A correlation in the Ising antiferromagnet on the martini lattice

The infinite martini lattice has sites A, B, C and D in each cell (x,y). The bonds are A–B, A–C, A–D(0,−1), B–C, B–D(−1,0), C–D and their translates, where a bare letter means cell 0. Each site has a spin + or −, and δᵢⱼ is 1 for equal spins and 0 otherwise. The Boltzmann weight has a factor (1/3)^δᵢⱼ for each bond. Up to a shift of the energy's zero, that is H = −ΣJσᵢσⱼ with βJ = −0.549. Bound ⟨δᵢⱼ⟩ on sites C and D, averaged over the lattice's symmetries, in any periodic Gibbs state.

Bounds are rounded outwards (lower ones down, upper ones up), and the gaps between them come from the printed numbers.

Averaging over lattice symmetries and reversing all spins keeps a state Gibbs. In a Gibbs state any finite set of free sites has Boltzmann probabilities given its boundary (the Dobrushin–Lanford–Ruelle equations), but the boundary's distribution is unknown. So any quantity's average lies between its least and greatest conditional mean, and terms that average to zero by symmetry may be added to it first. The tables give these conditional means, with one boundary state for each distinct row of means, and in each ⟨X⟩ is the wanted average.

Let site 0 = A be free, with the boundary 1 = B, 2 = C, 3 = D(0,−1). Take X = δ₀₃, Y = (δ₀₁ + δ₀₂)/2 and V = δ₁₂. By symmetry ⟨Y⟩ = ⟨V⟩.
boundary | odds +:− | X | Y | V | X − (4/27)(Y − V) | X + (2/5)(Y − V)
+++ | 1:27 | 1/28 | 1/28 | 1 | 0.179 | −0.350
++− | 1:3 | 3/4 | 1/4 | 1 | 0.861 | 9/20
+−+ | 1:3 | 1/4 | 1/2 | 0 | 19/108 | 9/20
X − (4/27)(Y − V) is least at +−+, so ⟨X⟩ ≥ 19/108. X + (2/5)(Y − V) is greatest at ++− and +−+, so ⟨X⟩ ≤ 9/20.

Let site 0 = D be free, with the boundary 1 = A(0,1), 2 = B(1,0), 3 = C. Take X = (δ₀₁ + δ₀₂ + δ₀₃)/3.
boundary | odds +:− | X
+++ | 1:27 | 1/28
++− | 1:3 | 5/12
X is least at +++, so ⟨X⟩ ≥ 1/28. X is greatest at ++−, so ⟨X⟩ ≤ 5/12.

Let sites 0 = A and 1 = B be free, with the boundary 2 = C, 3 = D(0,−1), 4 = D(−1,0). Take X = (δ₀₃ + δ₁₄)/2, Y = δ₀₁ and V = (δ₀₂ + δ₁₂)/2. By symmetry ⟨Y⟩ = ⟨V⟩.
boundary | odds ++:+−:−+:−− | X | Y | V | X + (5/11)(Y − V)
+++ | 1:27:27:81 | 7/34 | 41/68 | 7/34 | 17/44
++− | 1:3:27:9 | 1/5 | 1/4 | 2/5 | 0.132
+−− | 1:3:3:1 | 1/2 | 1/4 | 1/2 | 17/44
X is least at ++−, so ⟨X⟩ ≥ 1/5. X + (5/11)(Y − V) is greatest at +++ and +−−, so ⟨X⟩ ≤ 17/44.

Let sites 0 = D(−1,0), 1 = A and 2 = B be free, with the boundary 3 = A(−1,1), 4 = C(−1,0), 5 = C, 6 = D(0,−1). Take X = δ₀₂, Y = δ₂₆, V = δ₅₆ and W = δ₀₁. By symmetry ⟨Y⟩ = ⟨V⟩ and ⟨W⟩ = ⟨Y⟩.
boundary | odds +++:++−:+−+:+−−:−++:−+−:−−+:−−− | X | Y | V | W | X − (1/248)(Y − V) − (6/13)(W − Y) | X − (5/29)(Y − V) − (1/21)(W − Y)
++++ | 1:27:27:81:27:81:729:243 | 11/38 | 49/76 | 1 | 125/152 | 0.209 | 0.342
+++− | 1:27:3:9:27:81:81:27 | 7/16 | 9/16 | 0 | 17/32 | 0.450 | 0.342
++−+ | 1:3:3:1:27:9:81:3 | 1/8 | 7/8 | 0 | 11/16 | 0.2080 | −0.017
++−− | 9:27:3:1:243:81:81:3 | 3/14 | 1/4 | 1 | 15/56 | 0.209 | 0.34275
+−++ | 1:27:27:81:3:9:81:27 | 1/4 | 7/16 | 1 | 17/32 | 0.209 | 0.3425
+−+− | 1:27:3:9:3:9:9:3 | 1/4 | 3/4 | 0 | 5/8 | 0.305 | 0.127
X − (1/248)(Y − V) − (6/13)(W − Y) is least at ++−+, so ⟨X⟩ ≥ 0.2080. X − (5/29)(Y − V) − (1/21)(W − Y) is greatest at ++−−, so ⟨X⟩ ≤ 0.3428.

Using every such identity gives a linear program for the boundary states' probabilities. Each row below adds one set of free sites, which replaces any that it contains. Gaps are relative to |⟨δᵢⱼ⟩ − 1/2|, the distance from random states, which is 0.252 at the last row's midpoint.
region added | unknowns | ⟨δᵢⱼ⟩ ≥ | ⟨δᵢⱼ⟩ ≤ | gap | time
each single site | 5 | 0.176 | 0.417 | 96% | 0.01 s
A, B | 5 | 0.201 | 0.387 | 74% | <0.01 s
D(0,−1), A | 9 | 0.201 | 0.387 | 74% | 0.01 s
A, B, C | 8 | 0.216 | 0.387 | 68% | 0.01 s
D(−1,0), A, B | 10 | 0.216 | 0.306 | 36% | 0.01 s
D(−1,0), A, B, C | 6 | 0.221 | 0.306 | 34% | <0.01 s
D(0,−1), A(1,−1), B(1,−1), A, B | 16 | 0.221 | 0.287 | 26% | 0.02 s
D(0,−1), A(1,−1), B(1,−1), A, B, C | 16 | 0.236 | 0.266 | 12% | 0.02 s
D(0,−1), A(1,−1), B(1,−1), C(1,−1), A, B, C | 10 | 0.236 | 0.265 | 12% | 0.01 s
A, B, C, D, A(1,0), B(1,0), A(0,1), B(0,1) | 30 | 0.236 | 0.261 | 9.9% | 0.08 s

In row 10, the range is [0.199, 0.309] from one region and its own symmetries alone, the same with identities between single sites and [0.236, 0.262] with those between pairs. The largest shifts, in total variation, that each neighbour alone can cause in a site's distribution sum to as much as 3×1/2 = 1.50, so Dobrushin's criterion does not apply. With the weight (1/3)^(δᵢⱼ) changed to w^(δᵢⱼ), row 10 gives [0.086, 0.154] at w = 1/8, [0.142, 0.194] at w = 1/5, [0.329, 0.336] at w = 1/2 and [0.399, 0.401] at w = 2/3.